Charge transfer with four strictly correlated electrons on 9 sites of a simple cubic lattice

A finite lattice model has four electrons, at most one per site. The sites are A (0,0,0), B (0,1,0), C (0,0,1), D (0,0,2), E (2,1,0), F (2,0,1), G (2,1,1), H (3,1,1), J (2,2,1). The Coulomb pair energy 100/r is rounded to w = 100, 71, 50, 45, 41, 35, 33, 32, 30 at squared distances r² = 1, 2, 4, 5, 6, 8, 9, 10, 11. For 0 ≤ x ≤ 0.75 the mean occupations are ρ = A 1 − x, B 0.75 − x, C 0.65, D 0.3, E 0.25 + x, F 0.3, G 0.3, H 0.2 + x, J 0.25. A plan is a mixture of configurations (lists of occupied sites) with these means, and V(x) is the least mean repulsion of any plan.

The pair energies are
    B   C   D  E  F   G   H   J
A 100 100  50 45 45  41  30  33
B      71  45 50 41  45  32  41
C         100 41 50  45  32  35
D             33 45  41  30  33
E                71 100  71  71
F                   100  71  50
G                       100 100
H                            71

Lower bounds. For a potential u on the sites, let c be the least of repulsion minus summed u over the 126 configurations. Averaging over a plan gives V(x) ≥ c + Σ u_i ρ_i(x), a line of slope u_E + u_H − u_A − u_B. Each u below is optimal at the stated x, and a configuration that attains c is in brackets.
1. At x = 0, u = (113, 85, 88, 8, 39, 34, 38, 1, 0) has c = 402 − 324 = 78 (ABCG) and Σuρ = 267.9 − 158x, so V ≥ 345.9 − 158x.
2. At x = 0.75, u = (12, 13, 15, 0, 94, 74, 127, 77, 59) has c = 259 − 183 = 76 (ADEH) and Σuρ = 145.45 + 146x, so V ≥ 221.45 + 146x.
3. Lines 1 and 2 cross at x ≈ 0.41, where u = (57, 34, 60, 0, 64, 65, 93, 42, 33) has c = 319 − 223 = 96 (ACEH) and Σuρ = 201.55 + 15x, so V ≥ 297.55 + 15x.
4. Lines 1 and 3 cross at x ≈ 0.28, where u = (82, 59, 60, 0, 47, 48, 76, 25, 16) has c = 322 − 217 = 105 (ABDG) and Σuρ = 223.2 − 69x, so V ≥ 328.2 − 69x.
5. Lines 2 and 3 cross at x ≈ 0.58, where u = (57, 34, 60, 0, 98, 74, 127, 77, 59) has c = 319 − 292 = 27 (ACEH) and Σuρ = 236.45 + 84x, so V ≥ 263.45 + 84x.
6. Lines 1 and 4 cross at x ≈ 0.20, where u = (109, 84, 87, 7, 38, 30, 37, 0, 2) has c = 402 − 317 = 85 (ABCG) and Σuρ = 260.75 − 155x, so V ≥ 345.75 − 155x.
7. Lines 3 and 4 cross at x ≈ 0.36, where u = (82, 59, 60, 0, 64, 65, 93, 42, 33) has c = 319 − 248 = 71 (ABFH) and Σuρ = 245.3 − 35x, so V ≥ 316.3 − 35x.
8. Lines 3 and 5 cross at x ≈ 0.49, where u = (57, 34, 60, 0, 73, 74, 102, 51, 33) has c = 319 − 241 = 78 (ACEH) and Σuρ = 211 + 33x, so V ≥ 289 + 33x.
9. Lines 2 and 5 cross at x ≈ 0.68, where u = (29, 30, 32, 0, 94, 74, 127, 77, 59) has c = 259 − 200 = 59 (ADEH) and Σuρ = 186.25 + 112x, so V ≥ 245.25 + 112x.
10. Lines 4 and 6 cross at x ≈ 0.20, where u = (84, 59, 62, 0, 47, 50, 73, 20, 11) has c = 322 − 216 = 106 (ABDG) and Σuρ = 223.95 − 76x, so V ≥ 329.95 − 76x.
11. Lines 5 and 8 cross at x ≈ 0.50, where u = (57, 34, 60, 0, 98, 74, 127, 76, 58) has c = 319 − 291 = 28 (ACEH) and Σuρ = 236 + 83x, so V ≥ 264 + 83x.

Upper bounds. At both ends, and wherever the highest line changes, a plan attains it:
x = 0: 0.2 ABCG + 0.2 ABCH + 0.2 ABDE + 0.2 ACFJ + 0.1 ABDG + 0.05 ABFJ + 0.05 ACEF costs 0.2·402 + 0.2·365 + 0.2·323 + 0.2·313 + 0.1·322 + 0.05·310 + 0.05·352 = 345.9.
Lines 1 and 6, x = 0.15/3 = 0.05: 0.2 ACFJ + 0.15 ABCG + 0.15 ABCH + 0.15 ABDE + 0.15 ABDG + 0.1 ACEH + 0.05 ABFJ + 0.05 BCEF costs 0.2·313 + 0.15·402 + 0.15·365 + 0.15·323 + 0.15·322 + 0.1·319 + 0.05·310 + 0.05·324 = 338.
Lines 6 and 10, x = 15.8/79 = 0.2: 0.4 ACEH + 0.3 ABDG + 0.15 BCFJ + 0.05 ABFJ + 0.05 ACFJ + 0.05 BCEF costs 0.4·319 + 0.3·322 + 0.15·288 + 0.05·310 + 0.05·313 + 0.05·324 = 314.75.
Lines 10 and 4, x = 1.75/7 = 0.25: 0.4 ACEH + 0.25 BCFJ + 0.2 ABDG + 0.1 ADEG + 0.05 ABFH costs 0.4·319 + 0.25·288 + 0.2·322 + 0.1·310 + 0.05·319 = 310.95.
Lines 4 and 7, x = 11.9/34 = 0.35: 0.3 ACEH + 0.25 BCFJ + 0.2 ADEG + 0.1 ADEH + 0.1 BCGH + 0.05 ABFH costs 0.3·319 + 0.25·288 + 0.2·310 + 0.1·259 + 0.1·325 + 0.05·319 = 304.05.
Lines 7 and 3, x = 18.75/50 = 0.375: 0.275 ACEH + 0.2 BCFJ + 0.175 ADEG + 0.125 ADEH + 0.125 BCGH + 0.05 AEFJ + 0.05 BCFH costs 0.275·319 + 0.2·288 + 0.175·310 + 0.125·259 + 0.125·325 + 0.05·315 + 0.05·297 = 303.175.
Lines 3 and 8, x = 8.55/18 = 0.475: 0.225 ADEH + 0.225 BCGH + 0.2 CEFJ + 0.175 ACEH + 0.075 ADEG + 0.05 AEFJ + 0.05 BCFH costs 0.225·259 + 0.225·325 + 0.2·318 + 0.175·319 + 0.075·310 + 0.05·315 + 0.05·297 = 304.675.
Lines 8 and 11, x = 25/50 = 0.5: 0.25 ADEH + 0.25 BCGH + 0.2 CEFJ + 0.15 ACEH + 0.05 ADEG + 0.05 AEFJ + 0.05 CEFH costs 0.25·259 + 0.25·325 + 0.2·318 + 0.15·319 + 0.05·310 + 0.05·315 + 0.05·336 = 305.5.
Lines 11 and 5, x = 0.55: 0.3 ADEH + 0.2 BCGH + 0.2 CEFJ + 0.1 ACEH + 0.1 CEGH + 0.05 AEFJ + 0.05 CEFH costs 0.3·259 + 0.2·325 + 0.2·318 + 0.1·319 + 0.1·389 + 0.05·315 + 0.05·336 = 309.65.
Lines 5 and 9, x = 18.2/28 = 0.65: 0.3 ADEH + 0.2 CEGH + 0.15 CEFH + 0.1 BCGH + 0.1 CEFJ + 0.1 CEHJ + 0.05 AEFJ costs 0.3·259 + 0.2·389 + 0.15·336 + 0.1·325 + 0.1·318 + 0.1·321 + 0.05·315 = 318.05.
Lines 9 and 2, x = 23.8/34 = 0.7: 0.25 ADEH + 0.25 CEGH + 0.2 CEFH + 0.15 CEHJ + 0.05 AEFJ + 0.05 BDGH + 0.05 CEFJ costs 0.25·259 + 0.25·389 + 0.2·336 + 0.15·321 + 0.05·315 + 0.05·293 + 0.05·318 = 323.65.
x = 0.75: 0.3 CEGH + 0.2 ADEH + 0.2 CEHJ + 0.15 CEFH + 0.1 DEFH + 0.05 AEFJ costs 0.3·389 + 0.2·259 + 0.2·321 + 0.15·336 + 0.1·321 + 0.05·315 = 330.95.
Mixing neighbouring plans attains it in between, so V is exact throughout. Its greatest sag below its end-to-end chord is 35.25, and relative to that the largest gap was 64% with 2 lines, 20% with 3, 17% with 4, 2.2% with 5 to 8, 0.91% with 9 and 0.14% with 10.

At a kink two potentials are optimal, so their difference stops a combination of counts n from fluctuating:
x | slope | in every optimal plan
0.05 | −158 → −155 | n(J) − n(AF) = −1
0.2 | −155 → −76 | 61n(G) + 45n(FH) + 34n(EJ) + 18n(D) = 79, and also n(ABC) = 2
0.25 | −76 → −69 | 7n(HJ) + 5n(G) + 2n(BDE) = 9, and also n(DHJ) = 1
0.35 | −69 → −35 | n(ABCD) = 2
0.375 | −35 → 15 | n(AB) = 1
0.475 | 15 → 33 | n(EFGH) = 2
0.5 | 33 → 83 | n(EGHJ) = 2
0.55 | 83 → 84 | n(HJ) = 1
0.65 | 84 → 112 | 7n(AC) + n(BE) = 8
0.7 | 112 → 146 | n(ABC) = 1
For any bias b between −155 and −76, V(x) − bx is least at x = 0.2.